Free energy of the Ising antiferromagnet on a two-dimensional net with coordination 4

The infinite net has sites A, B, C and D in each cell (x,y). The bonds are A–B, A–B(1,0), A–C, A–C(0,−1), B–D, B–D(−1,0), C–D, C–D(0,−1) and their translates, where a bare letter means cell 0. Each site has a spin + or −, and δᵢⱼ is 1 for equal spins and 0 otherwise. The Boltzmann weight has a factor (3/5)^δᵢⱼ for each bond. Up to a shift of the energy's zero, that is H = −ΣJσᵢσⱼ with βJ = −0.255. Z sums these weights on a box of N sites with free boundaries. Bound p = lim (ln Z)/N, which is −βf per site.

Bounds are rounded outwards (lower ones down, upper ones up). Gaps and percentages come from the printed numbers.

Give the states +, − independent probabilities (2/5, 3/5) on A and D; (3/5, 2/5) on B and C. By Gibbs–Bogoliubov, p is at least any state's entropy plus its mean log weight, here 0.6730 + (24/25) ln(3/5), so p ≥ 0.1826.

Order the sites by y, then x, then letter, and write the weight as a product of one factor W per site, which depends on that site and on a few earlier ones, its shield. Summing over the last site turns its W into a number R(shield), and so on backwards, so each site multiplies Z by between min R and max R. Moving a positive factor from some sites in one W to their translates in another leaves p unchanged, and can make R more even. Each site is numbered 0, and its shield 1, 2, … is the first k of its list, but always includes those before the semicolon, with which it interacts.
A: C(0,−1); D(0,−1), D(−1,0), A(−1,0), C(1,−1), D(1,−1), C(2,−1), C(−1,0), D(2,−1), C(3,−1)
B: A, D(−1,0), A(−1,0); D(0,−1), C(1,−1), D(1,−1), C(−1,0), C(2,−1), D(2,−1), C(−2,0)
C: A, D(0,−1); B, C(−1,0), C(1,−1), D(1,−1), D(−1,0), C(−2,0), C(2,−1), D(2,−1)
D: C, B; A, C(1,−1), D(1,−1), C(−1,0), C(2,−1), D(−1,0), D(2,−1), C(−2,0)
Shield states are listed up to reversing all spins.

With nothing moved, only the sites that interact with site 0 matter.
A: W = (3/5)^δ₀₁, and R = 3/5 + 1 = 8/5 always.
B: W = (3/5)^(δ₀₁ + δ₀₂ + δ₀₃), so R(+++) = 27/125 + 1 = 152/125, R(++−) = R(+−+) = R(+−−) = 9/25 + 3/5 = 24/25.
C: W = (3/5)^(δ₀₁ + δ₀₂), so R(++) = 9/25 + 1 = 34/25, R(+−) = 2×3/5 = 6/5.
D: W = (3/5)^(δ₀₁ + δ₀₂), so R(++) = 9/25 + 1 = 34/25, R(+−) = 2×3/5 = 6/5.
Hence 8/5 × 24/25 × 6/5 × 6/5 ≤ e^(4p) ≤ 8/5 × 152/125 × 34/25 × 34/25, and 0.198 ≤ p ≤ 0.321.

At k = 2, move factors from 1,2 of C to 0,2 of A.
A: W = (3/5)^δ₀₁ · (8/7)^δ₀₂, so R(++) = 24/35 + 1 = 59/35, R(+−) = 3/5 + 8/7 = 61/35.
B: W = (3/5)^(δ₀₁ + δ₀₂ + δ₀₃), so R(+++) = 27/125 + 1 = 152/125, R(++−) = R(+−+) = R(+−−) = 9/25 + 3/5 = 24/25.
C: W = (3/5)^(δ₀₁ + δ₀₂) · (7/8)^δ₁₂, so R(++) = 63/200 + 7/8 = 119/100, R(+−) = 2×3/5 = 6/5.
D: W = (3/5)^(δ₀₁ + δ₀₂), so R(++) = 9/25 + 1 = 34/25, R(+−) = 2×3/5 = 6/5.
Hence 59/35 × 24/25 × 119/100 × 6/5 ≤ e^(4p) ≤ 61/35 × 152/125 × 6/5 × 34/25, and 0.209 ≤ p ≤ 0.311.

At k = 3, move factors from 1,2 of A to 1,0 of D; 1,2 of B to 0,3 of A; 2,3 of B to 0,3 of D; 1,2 of C to 0,2 of A; 1,3 of C to 1,0 of B; 2,3 of D to 0,1 of B; 1,2 of D to 0,3 of C and 1,3 of D to 0,1 of C.
A: W = (3/5)^δ₀₁ · (37/36)^δ₁₂ · (8/7)^(δ₀₂ + δ₀₃), so R(+++) = 0.805 + 1.028 = 1.833, R(++−) = 0.7048 + 1.1746 ≈ 1.879, R(+−+) = 0.686 + 1.143 = 1.829, R(+−−) = 0.600 + 1.306 = 1.906.
B: W = (3/5)^(δ₀₁ + δ₀₂ + δ₀₃) · (7/8)^δ₁₂ · (8/9)^δ₂₃ · (28/29)^δ₀₁ · (33/34)^δ₀₁, so R(+++) = 0.1574 + 0.7778 = 0.9352, R(++−) = 0.2952 + 0.5250 = 0.8202, R(+−+) = 0.3374 + 0.6000 = 0.9374, R(+−−) = 0.4998 + 0.3200 = 0.8198.
C: W = (3/5)^(δ₀₁ + δ₀₂) · (7/8)^(−δ₀₃ + δ₁₂) · (29/28)^δ₁₃ · (31/32)^δ₀₁, so R(+++) = 0.361 + 0.906 = 1.267, R(++−) = 0.305 + 1 = 1.305, R(+−+) = 0.688 + 0.621 = 1.309, R(+−−) = 0.581 + 0.686 = 1.267.
D: W = (3/5)^(δ₀₁ + δ₀₂) · (36/37)^δ₀₁ · (9/8)^δ₀₃ · (34/33)^δ₂₃ · (7/8)^δ₁₂ · (32/31)^δ₁₃, so R(+++) = 0.3667 + 0.9306 ≈ 1.297, R(++−) = 0.3065 + 0.9844 ≈ 1.291, R(+−+) = 0.678 + 0.619 = 1.297, R(+−−) = 0.6015 + 0.6955 = 1.297.
Hence, rounding outwards, 1.828 × 0.8197 × 1.266 × 1.290 ≤ e^(4p) ≤ 1.907 × 0.9374 × 1.310 × 1.298, and 0.223 ≤ p ≤ 0.278.

At k = 4, move factors from 1,2 of B to 0,3 of A; 1,3 of B to 0,4 of A; 2,3 of B to 0,3 of D; 1,2 of C to 0,2 of A; 1,3 of C to 1,0 of B; 2,3 of D to 0,1 of B; 1,2 of D to 0,3 of C and 1,3 of D to 0,1 of C.
A: W = (3/5)^δ₀₁ · (8/7)^(δ₀₂ + δ₀₃ + δ₀₄), so R(++++) = 0.896 + 1 = 1.896, R(+++−) = R(++−+) = R(+−++) = 0.784 + 1.143 = 1.927, R(++−−) = R(+−+−) = R(+−−+) = 0.686 + 1.306 = 1.992, R(+−−−) = 0.600 + 1.493 = 2.093.
B: W = (3/5)^(δ₀₁ + δ₀₂ + δ₀₃) · (7/8)^(δ₁₂ + δ₁₃) · (8/9)^δ₂₃ · (30/31)^δ₀₁ · (34/35)^δ₀₁, so R(++++) = R(+++−) = 0.1381935 + 0.6805556 ≈ 0.8187, R(+−−+) = R(+−−−) = 0.5014 + 0.3200 = 0.8214, and otherwise R = 0.8211.
C: W = (3/5)^(δ₀₁ + δ₀₂) · (7/8)^δ₁₂ · (31/30)^δ₁₃ · (17/15)^δ₀₃ · (34/35)^δ₀₁, so R(++++) = R(+++−) = 0.3584 + 0.9042 ≈ 1.263, R(++−+) = R(++−−) = 0.306 + 0.992 = 1.298, R(+−++) = R(+−+−) = 0.683 + 0.620 = 1.303, R(+−−+) = R(+−−−) = 0.583 + 0.680 = 1.263.
D: W = (3/5)^(δ₀₁ + δ₀₂) · (9/8)^δ₀₃ · (35/34)^(δ₁₃ + δ₂₃) · (15/17)^δ₁₂, so R(++++) = R(+++−) = 0.379 + 0.935 = 1.314, R(++−+) = R(++−−) = 0.3176 + 0.9926 ≈ 1.310, and otherwise R = 1.313.
Hence, rounding outwards, 1.895 × 0.8187 × 1.262 × 1.310 ≤ e^(4p) ≤ 2.093 × 0.8214 × 1.303 × 1.314, and 0.235 ≤ p ≤ 0.270.

Next, arbitrary moved factors are optimized for each side separately, the lower one by a local search. The upper bound is then the Markov entropy decomposition, which replaces the entropy per site by that of a site given its shield. Gaps are relative to Δ = p − 0.1823, the gain over uniformly random states, which is 0.0688 at the midpoint of the best bounds.
k | shield states | p ≥ | p ≤ | gap/Δ | time
1 | 9 | 0.204 | 0.321 | 170% | 0.1 s
2 | 10 | 0.216 | 0.307 | 132% | 0.1 s
3 | 16 | 0.230 | 0.273 | 63% | 0.1 s
4 | 32 | 0.243 | 0.259 | 23% | 0.1 s
6 | 128 | 0.2495 | 0.2527 | 4.7% | 0.2 s
8 | 512 | 0.2505 | 0.2517 | 1.7% | 2 s
10 | 2,048 | 0.25090 | 0.25129 | 0.57% | 37 s

The Bethe approximation, 0.2469, lies 5.8% of Δ below the best lower bound. At k = 8, the upper bound is 0.321 with nothing moved, no better with one-site factors, 0.2519 with pairs, no better with triples and 0.2517 with four-site factors, as with all factors.

The local distribution that attains the k = 10 upper bound has, uncertified, ⟨δᵢⱼ⟩ = 0.357, against 0.480 in the product state. With the weight (3/5)^(δᵢⱼ) changed to w^(δᵢⱼ), the bounds on p are these.
w | product state ≥ | k = 8 ≥ | k = 8 ≤
1/4 | 0.003 | 0.00442 | 0.00476
2/5 | 0.027 | 0.0390 | 0.0480
1/2 | 0.075 | 0.1287 | 0.1366
3/5 | 0.182 | 0.2505 | 0.2517
2/3 | 0.287 | 0.33005 | 0.33031
3/4 | 0.405 | 0.426494 | 0.426526
5/6 | 0.510 | 0.5191923 | 0.5191943